Boundary terms in a cluster bound for the two-orbital Kanamori model on the comb at n = 2

Spin-½ electrons move on an infinite one-dimensional lattice with sites A and B in each cell. Each site i also has a second orbital, labelled i′. Each cell's bonds, with the far end's cell offset in brackets, are of two types:
  α (backbone): A–A(1), with t = 1, t′ = 0.5
  β (teeth): A–B, with t = 1.5, t′ = 0.75
Coordination numbers are 3 for A, and 1 for B.

  H = Σ_bonds [−t T_ij − t′ T_i′j′] + Σ_sites [(U/2) q_i² + (U₂/2) q_i′² + U′ q_i q_i′ − J_H(2 S_i·S_i′ + (1/2) q_i q_i′ − P_ii′)],

with T_ij = Σ_σ (c†_iσ c_jσ + h.c.), q_i = n_i − 1, S_i the spin at i and P_ij = c†_i↑ c†_i↓ c_j↓ c_j↑ + h.c. Here U = 2, U₂ = 2, U′ = 1.6 and J_H = 0.2. There are n = 2 electrons per site, or 4 per cell, and e is the ground-state energy per site.

Take the cluster A0 B0 A1, with sites numbered 1 to 3 in that order. Sites are named by position, so B1 is site B of cell 1. Which equalities between the means of equivalent operators raise its lower bound on e most, starting from equal weights?

Bounds are rounded outwards (lower ones down, upper ones up). Gaps and percentages come from the printed numbers.

Averaging a ground state over the lattice's symmetries keeps its energy and gives equivalent terms equal means. So if a cluster operator h has the same total coefficient, for each type of term, as one cell of H, then 2e = ⟨h⟩, which is at least the lowest level λ of h over all sectors of particle number and Sᶻ. Particle–hole symmetry makes a chemical potential unnecessary. A cluster's means refer to the lowest state of h, or to a mixture if there are several. The cluster has the bonds α 13, β 12. Equal weights give
  h = −T_13 − 0.5 T_1′3′ − 1.5 T_12 − 0.75 T_1′2′ + 0.5(q_1² + q_1′² + q_3² + q_3′²) + 0.75(q_1 q_1′ + q_3 q_3′) − 0.2(S_1·S_1′ + S_3·S_3′) + 0.1(P_11′ + P_33′) + (q_2² + q_2′²) + 1.5 q_2 q_2′ − 0.4 S_2·S_2′ + 0.2 P_22′,
and e ≥ −2.0725. The largest sector has 400 states. Some of the means that should agree are (uncertified)
  q_1² 0.434, q_3² 0.206;
  q_1′² 0.363, q_3′² 0.159;
  q_1 q_1′ −0.072, q_3 q_3′ −0.023;
  S_1·S_1′ 0.019, S_3·S_3′ 0.149.

Upper bounds come from trial states. Uncorrelated sites, filled at random so as to minimize just the on-site terms, have energy −0.1. A Hartree–Fock state in a doubled cell (local spins up to 0.36 per orbital, hardly any net spin) gives e ≤ −1.5277. Matrix-product states of bond dimension 16, 40 and 100 give e ≤ −1.6891, −1.7415 and −1.7464. A gap is the distance from a lower bound to −1.7464, relative to the energy −0.1 + 1.7464 = 1.6464 gained over the uncorrelated sites.

If operators F and G are equivalent in the lattice, a multiple of F − G may be added to h, and the best one forces ⟨F⟩ = ⟨G⟩. We write X_ij = Σ_σ (c†_iσ c_jσ + h.c.)(n_i,−σ − ½). For the five types of operator whose means disagree most, among simple ones on up to three orbitals, imposing just the most violated relation gives
  q_1² − q_3², with mean 0.228: e ≥ −2.0406;
  q_1² T_1′3′ − q_3² T_1′3′, with mean 0.206: e ≥ −2.0447;
  q_1′² − q_3′², with mean 0.204: e ≥ −2.0479;
  q_1′² T_13 − q_3′² T_13, with mean 0.200: e ≥ −2.0492;
  S_3·S_3′ − S_1·S_1′, with mean 0.130: e ≥ −2.0552.
Each step below makes such trials and keeps the best, reoptimizing all coefficients. An arrow is a translation, and ~ another symmetry.
step | F | G | their sites | ⟨F⟩, ⟨G⟩ before | both after | lower bound | its rise as a share of the starting gap
1 | q_1² | q_3² | A0 → A1 | 0.434, 0.206 | 0.420 | −2.0406 | 10%
2 | q_1 q_1′ | q_3 q_3′ | A0 → A1 | −0.070, −0.226 | −0.077 | −2.0178 | 7.0%
3 | q_1′² | q_3′² | A0 → A1 | 0.373, 0.208 | 0.348 | −1.9877 | 9.2%
4 | S_3·S_3′ | S_1·S_1′ | A1 → A0 | 0.086, 0.018 | 0.024 | −1.9775 | 3.1%
5 | P_11′ | P_33′ | A0 → A1 | −0.012, −0.103 | −0.015 | −1.9722 | 1.6%
6 | q_3² q_3′² | q_1² q_1′² | A1 → A0 | 0.187, 0.153 | 0.154 | −1.9717 | 0.2%
7 | q_1² T_1′3′ | q_3² T_1′3′ | A0 A1 ~ A1 A0 | 0.470, 0.457 | 0.465 | −1.9715 | 0.1%
8 | S_1·S_3′ | S_1′·S_3 | A0 A1 ~ A0 A1 | −0.011, −0.017 | −0.013 | −1.9714 | 0.03%
9 | X_1′1 | X_3′3 | A0 → A1 | −0.001, −0.074 | −0.00006 | −1.9714 | 0%

At step 2 the largest mismatch, 0.192 between P_11′ and P_33′, would have gained 0.0109, against 0.0228 for the one kept. Steps 6, 7, 8 and 9 bring in operators that h did not contain. Rounded to three decimals, which removes step 9, the final certificate adds to h
  0.602(q_1² − q_3²) + 0.684(q_1 q_1′ − q_3 q_3′) + 0.64(q_1′² − q_3′²) + 0.339(S_3·S_3′ − S_1·S_1′) + 0.13(P_11′ − P_33′) + 0.222(q_3² q_3′² − q_1² q_1′²) + 0.067(q_1² T_1′3′ − q_3² T_1′3′) + 0.043(S_1·S_3′ − S_1′·S_3).
With 0, 1, 2, … electrons the lowest levels are about 7.00, 2.96, −0.35, −2.42, −3.77, −3.943, −3.943, −3.943, −3.77, −2.42, −0.35, 2.96, 7.00. The proved minimum gives e ≥ −3.9430/2 = −1.9715. A separate certificate, not shown, has less rounded coefficients, and its own minimum over all particle numbers gives −1.9714.

Optimizing the weights of H's terms imposes 5 relations and gives −1.9722. Whole families (on any orbitals, primed or not), with Y_ij = Σ_σ (c†_iσ c_jσ + h.c.)(n_i,−σ − n_j,−σ)², S_ij = ½ c†_i σ c_j + h.c. (σ being the Pauli matrices) and R_kij = c†_k↑ c†_k↓ (c_i↓ c_j↑ + c_j↓ c_i↑) + h.c., add to that:
family | more relations | lower bound | share of that gap closed
+ q_i² q_j² | 2 | −1.9717 | 0.2%
+ q_k² S_i·S_j | 6 | −1.9718 | 0.2%
+ q_k² T_ij | 4 | −1.9721 | 0.04%
+ the families on up to two orbitals together | 9 | −1.9716 | 0.3%
+ the families on up to three orbitals together | 25 | −1.9712 | 0.4%
The single families' largest mismatches at the optimized weights are q_3² q_3′² 0.187 against q_1² q_1′² 0.153; q_3² S_1′·S_3′ −0.072 against q_1² S_1′·S_3′ −0.081; q_1² T_1′3′ 0.472 against q_3² T_1′3′ 0.449.
The families S_i·S_j, q_i q_j, T_ij, P_ij, X_ij, Y_ij, q_k T_ij, S_k·S_ij and R_kij, with 13 relations in all, gain next to nothing alone and have no row. The last row took 0.7 s from a warm start, and the nine chosen relations reach 99.8% of its gain over their starting point.

The gap 0.2248 of the best bound splits among the terms of H by the difference of their uncertified means:
term | coefficient per site | mean in the bound | in the best trial state | part of the gap
q_i² on A | 0.5 | 0.41451 | 0.40602 | −0.0042
q_i′² on A | 0.5 | 0.34351 | 0.32149 | −0.0110
q_i q_i′ on A | 0.75 | −0.07890 | −0.08587 | −0.0052
q_i² on B | 0.5 | 0.36309 | 0.38585 | 0.0114
q_i′² on B | 0.5 | 0.27306 | 0.29325 | 0.0101
q_i q_i′ on B | 0.75 | −0.08146 | −0.09289 | −0.0086
T_ij on α bonds | −0.5 | 1.13706 | 0.53239 | 0.3023
T_i′j′ on α bonds | −0.25 | 1.13049 | 0.45659 | 0.1685
T_ij on β bonds | −0.75 | 1.53501 | 1.73761 | −0.1520
T_i′j′ on β bonds | −0.375 | 1.40436 | 1.64145 | −0.0889
Four smaller terms, not listed, make up 0.0023. These approximate parts add up to 0.2247.

Result: −1.9712 ≤ e ≤ −1.7464, a gap of 14%. The lower bound comes from adding the families on up to three orbitals together, by a separate certificate that is not shown. The best mean-field energy found, −1.5277, is too high by 0.2187 to 0.4435.